Is there a gap in a qubit chain with the move 001 ↔ 111?

Each site of an infinite chain has the states |0⟩, |1⟩, and H = Σhᵢ, where hᵢ acts on 3 consecutive sites as P₁ + P₂, with orthogonal projectors on
P₁: |001⟩ − 3|111⟩
P₂: |110⟩
Bound Δ, the infimum of the positive spectrum over all finite defects and domain walls between zero-energy states.

All bounds are rounded outwards (lower ones down, upper ones up). The percentage width comes from the printed bounds, as does the percentage after “at least”, which is rounded down.

Up to period 3, the repeating patterns on which no term acts are 0 and 01.

Upper bounds. H maps a finite defect in such patterns only to other shapes and positions of it, and any positive level among these is at least Δ. A search of hundreds of defects for low levels gave these examples:
- …0101 10001 000… and …0101 10111 000… form a closed class, which stays in place. On it 10H = [[11,−3], [−3,29]]. Here the lowest level is (20 − 3√10)/10 ≤ 1.052.
- …0101 1 000… cannot move. On it H = 1.
- …0101 11 000… and …1010 001 000… form a closed class, which stays in place. On it 10H = [[19,−3], [−3,1]]. Here the lowest level is (10 − 3√10)/10 ≤ 0.0513168.

On 4 sites, h₁+h₂ splits the strings on which it acts into connected classes:
0001 0111: [[1,−3], [−3,9]]/10, eigenvalues 0, 1
0010 1110: [[1,−3], [−3,19]]/10, characteristic polynomial 10x² − 20x + 1, eigenvalues (10 − 3√10)/10, (10 + 3√10)/10
0011 1001 1111: [[1,0,−3], [0,1,−3], [−3,−3,18]]/10, eigenvalues 0, 1/10, 19/10
0110 (and 2 more with this spectrum): 1

On 5 sites, h₁+h₂+h₃ has these classes:
00001 00111 10011 11001 11111: [[1,−3,0,0,0], [−3,10,0,0,−3], [0,0,1,0,−3], [0,0,0,11,−3], [0,−3,−3,−3,27]]/10, characteristic polynomial (x − 1)(10000x⁴ − 40000x³ + 33800x² − 2180x + 9), eigenvalues 0.00443, 0.0654, 1, 1.10, …
00010 01110 (and 2 more with this spectrum): [[1,−3], [−3,19]]/10, characteristic polynomial 10x² − 20x + 1, eigenvalues (10 − 3√10)/10, (10 + 3√10)/10
00011 01001 01111: [[1,0,−3], [0,1,−3], [−3,−3,18]]/10, eigenvalues 0, 1/10, 19/10
00110 10010 11110: [[11,0,−3], [0,1,−3], [−3,−3,28]]/10, characteristic polynomial 100x³ − 400x² + 329x − 20, eigenvalues 0.0660, 1.05, 2.88
01100 (and 5 more with this spectrum): 1
10001 10111: [[1,−3], [−3,9]]/10, eigenvalues 0, 1

Lower bounds. Let εₘ be the least nonzero level of m consecutive terms with open ends. Terms more than 2 apart commute, so their products are ≥ 0, and ‖h‖ ≤ 1. Squaring the block and adding its translates, as Knabe did, then gives Δ ≥ (mεₘ − 2²)/(m − 2), which no length below makes positive. More flexibly, a semidefinite program makes Σᵢⱼhᵢhⱼ/(m − |i − j|) − γΣhᵢ/m + Y⊗1 − 1⊗Y ≥ 0 on the block, where Y acts on the excited states of m − 1 terms, within each class of strings that they connect. Over all translates Y cancels and only distant products are missing, so H² ≥ γH and Δ ≥ γ.
m | largest matrix | εₘ ≥ | in the class of | unknowns in Y | γ | seconds
3 | 5 | 0.00443 | 00001 | 10 | fails (≈ −1.2) | 0.03
4 | 8 | 0.00443 | 000001 | 40 | 0.0368 | 0.1
5 | 13 | 0.00443 | 1000001 | 119 | 0.0513166 | 0.3
6 | 21 | 0.00443 | 01000001 | – | not run | 0.06
7 | 34 | 0.00443 | 101000001 | – | not run | 0.1
8 | 55 | 0.00443 | 0101000001 | – | not run | 0.2
9 | 89 | 0.00443 | 10101000001 | – | not run | 0.2

What mattered at m = 5. Each version of that inequality is limited by a worst block state (uncertified), whose products at distance 0, 1, … add up to about the best γ, in units of its energy. With Y = 0 it has ≈0, ≈0, 50, ≈0, 50% of its energy on successive terms, whereas Y forces equal shares.
version | % of its energy in the leading parts of h | products by distance | γ
Y = 0 | P₁: 95, P₂: 5 | 1.000, −0.0001, −1.659, ≈0, ≈0 | none
no products beyond distance 2 | P₁: 53, P₂: 47 | 1.000, −0.931, −0.086 | none
full | P₁: 50, P₂: 50 | 1.0000, −0.9487, ≈0, ≈0, ≈0 | 0.0513166

So 0.0513166 ≤ Δ ≤ 0.0513168, a width of under 0.001% of the upper bound. The level ε₉ ≤ 0.00444, with ≈0, ≈0, ≈0, ≈0, ≈0, ≈0, 48, <1, 52% of its energy on successive terms, lies at least 91% below Δ: the ends put it inside the bulk gap.